A one-particle bond with moving nuclei: masses 6, 3 and 1 and charges 0.8, 0.8 and −1

In the 3D continuum (ħ = 1), three particles with masses 6, 3 and 1 and charges 0.8, 0.8 and −1 have
H = p₁²/12 + p₂²/6 + p₃²/2 + 0.64/r₁₂ − 0.8/r₁₃ − 0.8/r₂₃.
E is the bottom of the spectrum at zero total momentum.

Final and intermediate bounds are rounded outwards (lower ones down, upper ones up) unless uncertified, with their coefficients and those of P rounded in the safe direction. Gaps come from the printed bounds.

1. Trial states. Any state's mean energy bounds E from above. With R = r₁₂, take ψ² = Rⁿ exp(−r₁₃ − r₂₃ − (b − 1)R). Integrating out particle 3 leaves R the weight (3 + 3R + R²)Rⁿ⁺²e^(−bR), and a factor 1/r₁₃ replaces the bracket by 3 + 3R. Below, the integrals are in units of n!/bⁿ⁺¹. By parts, ψ = e^(−F) has ⟨pᵢ²⟩ = ⟨∇ᵢ²F⟩/2. With ⟨1/r₂₃⟩ = ⟨1/r₁₃⟩, that gives ⟨p₃²⟩ = ⟨1/r₁₃⟩ and ⟨p₁²⟩ = ⟨p₂²⟩ = ⟨2/r₁₃ + 2(b − 1)/R − n/R²⟩/4. The kinetic energy is T = (5/8)⟨1/r₁₃⟩ + (2(b − 1)⟨1/R⟩ − n⟨1/R²⟩)/16, and the net attraction is V = 1.6⟨1/r₁₃⟩ − 0.64⟨1/R⟩. The best dilation gives −V²/(4T). A scan up to n = 24 suggests the last of these:
n = 0, b = 1.1: the norm is 6/1.1² + 18/1.1³ + 24/1.1⁴ ≈ 34.8747, and ⟨1/r₁₃⟩ ≈ (6/1.1² + 18/1.1³)/34.8747 ≈ 0.52996 and ⟨1/R⟩ ≈ (3/1.1 + 6/1.1² + 6/1.1³)/34.8747 ≈ 0.34965.
So T ≤ 0.33560, V ≥ 0.62416 and E ≤ −0.62416²/(4·0.33560) ≤ −0.2902.
n = 2, b = 1.8: the norm is 36/1.8² + 180/1.8³ + 360/1.8⁴ ≈ 76.2689, and ⟨1/r₁₃⟩ ≈ (36/1.8² + 180/1.8³)/76.2689 ≈ 0.55036, ⟨1/R⟩ ≈ (9/1.8 + 36/1.8² + 60/1.8³)/76.2689 ≈ 0.34613 and ⟨1/R²⟩ ≈ (3 + 9/1.8 + 12/1.8²)/76.2689 ≈ 0.15345.
So T ≤ 0.35941, V ≥ 0.65905 and E ≤ −0.65905²/(4·0.35941) ≤ −0.3021.

2. Fixed nuclei, from below. Dropping p₁² and p₂² can only lower E (Brattsev and Epstein). With r₁ and r₂ for r₁₃ and r₂₃, in units of length 5/4, E is at least 0.64 times the least value of ε + 0.8/R, where ε is the lowest level of h = −∇²/2 − 1/r₁ − 1/r₂ with centres R apart. Put ξ = (r₁ + r₂)/R, η = (r₂ − r₁)/R, x = η² and ψ = (ξ + c)^σ·e^(−pξ)P(x), with σ = 2R/(2p) − 1. Then hψ/ψ + 2p²/R² = (GP/P − f)/(2r₁r₂), where y = 1/(ξ + c),
f = σ[2pc + σ + 1 − 2(p(c² − 1) + cσ)y + (σ − 1)(c² − 1)y²] and GP = (1 − x)(p²P − 2P′ − 4xP″) + 4xP′.
By Barta's inequality, P > 0 and GP ≥ P·max f prove that h is at least −2p²/R². P comes from the power series, and a polynomial is nonnegative on [0, 1] if its coefficients' running sums are.
R = 1.1, p = 0.928: σ = 2.2/1.856 − 1 ≈ 0.18534, and c = 0.92 gives f ≤ 0.5362 − 0.0103y + 0.0232y² ≤ 0.5372 for 0 < y ≤ 1/1.92. P = 1 + 0.16x has GP − 0.5372P = 0.003984 + 0.15065344x − 0.13778944x² ≥ 0. So R²ε ≥ −1.722368.
R = 2, p = 1.49: σ = 4/2.98 − 1 ≈ 0.34228, and c = 0.9 gives f ≤ 1.378 − 0.017y + 0.043y² ≤ 1.381 for 0 < y ≤ 1/1.9. P = 1 + 0.41x + 0.05x² has GP − 1.381P = 0.0191 − 0.016069x + 0.131714x² − 0.111005x³ ≥ 0. So R²ε ≥ −4.4402.
R = 4.5, p = 2.78: σ = 9/5.56 − 1 ≈ 0.61871, and c = 0.9 gives f ≤ 4.098 − 0.035y + 0.045y² ≤ 4.098 for 0 < y ≤ 1/1.9. P = 1 + 1.81x + 0.8x² + 0.16x³ has GP − 4.098P = 0.0104 + 0.102624x + 0.115916x² + 1.118144x³ − 1.236544x⁴ ≥ 0. So R²ε ≥ −15.4568.

3. Between those distances. R²ε is concave, since in units of R the operator R²h is linear in R. So it lies above its chords, and for U = ε + 0.8/R:
R ≤ 0.64: the united atom gives R²ε ≥ −2R², and U ≥ −0.75.
0.64 to 1.1: R²ε ≥ 0.437 − 1.964R, so U ≥ 0.437/R² − 1.164/R ≥ −0.776, with the minimum at R ≈ 0.751.
1.1 to 2: R²ε ≥ 1.599 − 3.020R, so U ≥ 1.599/R² − 2.22/R ≥ −0.771, with the minimum at R ≈ 1.44.
2 to 4.5: R²ε ≥ 4.373 − 4.407R, so U ≥ 4.373/R² − 3.607/R ≥ −0.744, with the minimum at R ≈ 2.42.
R ≥ 4.5: ε rises with R (Lieb and Simon), so U ≥ −15.4568/4.5² ≥ −0.764.
So E ≥ −0.64·0.776 ≥ −0.4967.

Result: −0.4967 ≤ E ≤ −0.3021. The gap is 64.4% of the trial state's total binding, 0.3021. The continuum starts with the atom of particles 1 and 3, at −(6/7)·0.8²/2 = −48/175. So the system is bound by at least 0.0278, against 0.0159 from n = 0. The exact fixed-nucleus curve, which guided each R and p, would give −0.458 as the lower bound (uncertified).

Second case. Three particles with masses 6, 3 and 1 and charges 0.9, 0.9 and −1 have
H = p₁²/12 + p₂²/6 + p₃²/2 + 0.81/r₁₂ − 0.9/r₁₃ − 0.9/r₂₃.

1. Trial states. The kinetic energy is T = (5/8)⟨1/r₁₃⟩ + (2(b − 1)⟨1/R⟩ − n⟨1/R²⟩)/16, and the net attraction is V = 1.8⟨1/r₁₃⟩ − 0.81⟨1/R⟩. The best dilation gives −V²/(4T). A scan up to n = 24 suggests the last of these:
n = 0, b = 1.06: the norm is 6/1.06² + 18/1.06³ + 24/1.06⁴ ≈ 39.4634, and ⟨1/r₁₃⟩ ≈ (6/1.06² + 18/1.06³)/39.4634 ≈ 0.51828 and ⟨1/R⟩ ≈ (3/1.06 + 6/1.06² + 6/1.06³)/39.4634 ≈ 0.33469.
So T ≤ 0.32644, V ≥ 0.66180 and E ≤ −0.66180²/(4·0.32644) ≤ −0.3354.
n = 2, b = 1.8: the norm is 36/1.8² + 180/1.8³ + 360/1.8⁴ ≈ 76.268861, and ⟨1/r₁₃⟩ ≈ (36/1.8² + 180/1.8³)/76.268861 ≈ 0.5503597, ⟨1/R⟩ ≈ (9/1.8 + 36/1.8² + 60/1.8³)/76.268861 ≈ 0.3461331 and ⟨1/R²⟩ ≈ (3 + 9/1.8 + 12/1.8²)/76.268861 ≈ 0.1534532.
So T ≤ 0.35941, V ≥ 0.71027 and E ≤ −0.71027²/(4·0.35941) ≤ −0.3509.

2. Fixed nuclei, from below. With r₁ and r₂ for r₁₃ and r₂₃, in units of length 10/9, E is at least 0.81 times the least value of ε + 0.9/R, where ε is the lowest level of h = −∇²/2 − 1/r₁ − 1/r₂ with centres R apart.
R = 1.2, p = 0.997: σ = 2.4/1.994 − 1 ≈ 0.20361, and c = 0.92 gives f ≤ 0.6186 − 0.0139y + 0.0250y² ≤ 0.6186 for 0 < y ≤ 1/1.92. P = 1 + 0.187x has GP − 0.6186P = 0.001409 + 0.198192483x − 0.185879683x² ≥ 0. So R²ε ≥ −1.988018.
R = 2.9, p = 1.99: σ = 5.8/3.98 − 1 ≈ 0.45729, and c = 0.9 gives f ≤ 2.305 − 0.030y + 0.048y² ≤ 2.305 for 0 < y ≤ 1/1.9. P = 1 + 0.82x + 0.19x² has GP − 2.305P = 0.0151 + 0.037082x + 0.867187x² − 0.752419x³ ≥ 0. So R²ε ≥ −7.9202.
R = 5.9, p = 3.48: σ = 11.8/6.96 − 1 ≈ 0.69540, and c = 0.9 gives f ≤ 5.535 + 0.050y + 0.041y² ≤ 5.573 for 0 < y ≤ 1/1.9. P = 1 + 3.26x + 2.39x² + 0.8x³ has GP − 5.573P = 0.0174 + 0.081524x − 0.055518x² + 9.886064x³ − 9.68832x⁴ ≥ 0. So R²ε ≥ −24.2208.

3. Between those distances. R²ε is concave, since in units of R the operator R²h is linear in R. So it lies above its chords, and for U = ε + 0.9/R:
R ≤ 0.68: the united atom gives R²ε ≥ −2R², and U ≥ −0.677.
0.68 to 1.2: R²ε ≥ 0.465 − 2.045R, so U ≥ 0.465/R² − 1.145/R ≥ −0.705, with the minimum at R ≈ 0.812.
1.2 to 2.9: R²ε ≥ 2.199 − 3.490R, so U ≥ 2.199/R² − 2.59/R ≥ −0.763, with the minimum at R ≈ 1.70.
2.9 to 5.9: R²ε ≥ 7.838 − 5.434R, so U ≥ 7.838/R² − 4.534/R ≥ −0.656, with the minimum at R ≈ 3.46.
R ≥ 5.9: ε rises with R (Lieb and Simon), so U ≥ −24.2208/5.9² ≥ −0.696.
So E ≥ −0.81·0.763 ≥ −0.6181.

Result: −0.6181 ≤ E ≤ −0.3509. The gap is 76.1% of the trial state's total binding, 0.3509. The continuum starts with the atom of particles 1 and 3, at −(6/7)·0.9²/2 = −243/700. So the system is bound by at least 0.00375, which the state with n = 0 fails to prove. The exact fixed-nucleus curve would give −0.531 as the lower bound (uncertified).